Casimir bounds for spins 1/2 on a 9-site fragment of the honeycomb lattice

All 9 sites have spin s = 1/2. H = Σ J Sᵢ·Sⱼ over 9 bonds:
J = 1 on 1–2, 2–3, 2–5, 3–6, 4–5, 5–7, 6–8, 7–8, 7–9
Bound E₀, the lowest of its 512 energies, by splitting H into solvable pieces.

Bounds are rounded outwards (lower ones down, upper ones up). Gaps, the slack and its shares come from the printed numbers.

If H is a sum of pieces, E₀ is at least the sum of their lowest eigenvalues. S(A) sums the spins on the sites A, so S(A)² = Σ s(s+1) + 2Σ Sᵢ·Sⱼ. Two such spins of sizes a and b, coupled to c (written a ⊗ b → c), have S(A)·S(B) = [c(c+1) − a(a+1) − b(b+1)]/2. Images are under (1 9)(2 7)(3 8).

Minimizing each bond, E₀ ≥ −9×(1/2)×(1/2 + 1) = −6.75. That would need S₂·S(1,3,5) = −3×0.75 = −2.25, below its minimum −1.25.

A star is a site with some of its neighbours. A linear program shares the couplings among stars:
  S₂·S(1,3,5) ≥ −(1/2)×(3/2 + 1) = −1.25; likewise S₇·S(5,8,9)
  S₆·S(3,8) ≥ −(1/2)×(1 + 1) = −1
  S₄·S₅ ≥ −(1/2)×(1/2 + 1) = −0.75
So E₀ ≥ −2×1.25 − 1 − 0.75 = −4.25.

Any state's mean energy bounds E₀ from above. A collinear state with 2, 4, 6, 7 down satisfies every bond and gives −9×0.25 = −2.25. In a coupled state Sᵢ acts as gᵢS(A) (projection theorem), with g = 1 at first. Joining A to B adds the energy K times the product S(A)·S(B), where K = Σ J gᵢgⱼ over the bonds between them:
  Align S(1,5) to 1: g = 1/2.
  Align S(2,4) to 1: g = 1/2.
  Align S(3,8) to 1: g = 1/2.
  S(3,8) with S₆, 1 ⊗ 1/2 → 1/2: product (0.75 − 2 − 0.75)/2 = −1, K = 2×1×(1/2) = 1, energy −1; g scales by (2 − 1)/0.75 = 4/3 and −1/3.
  S(1,5) with S(3,6,8), 1 ⊗ 1/2 → 3/2: product (3.75 − 2 − 0.75)/2 = 0.5, K = 0, energy 0; g scales by (2 + 0.5)/3.75 = 2/3 and 1/3.
  S(1,3,5,6,8) with S(2,4), 3/2 ⊗ 1 → 1/2: product (0.75 − 3.75 − 2)/2 = −2.5, K = 3×1×(1/3)×(1/2) + 1×(2/9)×(1/2) = 11/18, energy −55/36; g scales by (3.75 − 2.5)/0.75 = 5/3 and −2/3.
  S(1…6,8) with S₉, 1/2 ⊗ 1/2 → 1: product (2 − 0.75 − 0.75)/2 = 0.25, K = 0, energy 0; g scales by 1/2 and 1/2.
  S(1…6,8,9) with S₇, 1 ⊗ 1/2 → 1/2: product (0.75 − 2 − 0.75)/2 = −1, K = 1×(5/18) + 1×(5/27) + 1×(1/2) = 26/27, energy −26/27.
So E₀ ≤ −1 − 55/36 − 26/27 = −377/108, with S = 1/2.

method | certified E₀ | relative gap to −3.8256
9 bonds | ≥ −6.7500 | 76%
+ 15 stars | ≥ −4.2500 | 11%
+ mixtures of S(A)², S(B)², S(A)·S(B) (0.1 s) | ≥ −4.2500 | 11%
SDP, ⟨O†O⟩ ≥ 0 for O linear in the spins (21 moments, <0.1 s) | ≥ −6.7501 | 76%
SDP, O quadratic (219 moments, <0.1 s) | ≥ −3.8445 | 0.49%
collinear | ≤ −2.2500 | 41%
coupled | ≤ −3.4907 | 8.8%
diagonalization (blocks ≤ 48, <0.1 s) | −3.8257 to −3.8256 | 0

Uncertified ⟨Sᵢ·Sⱼ⟩, averaged over images, in the ground state (coupled state in brackets): −0.551 (−0.458) on 1–2, −0.343 (−0.231) on 2–3, −0.243 (−0.347) on 2–5, −0.468 (−0.500) on 3–6, −0.617 (−0.417) on 4–5. The last split's slack, −3.8256 + 4.25 = 0.4244, divides among its pieces by how far their means in that state (from unrounded correlations) exceed their minima:
piece | mean | minimum | share with images
S₂·S(1,3,5) | −1.136 | −1.25 | 54%
S₄·S₅ | −0.617 | −0.75 | 31%
S₆·S(3,8) | −0.936 | −1 | 15%

Diagonalization finds S = 1/2 for the ground state. It puts other total spins, led by 3/2, above −3.2580, so at least 0.5676 higher.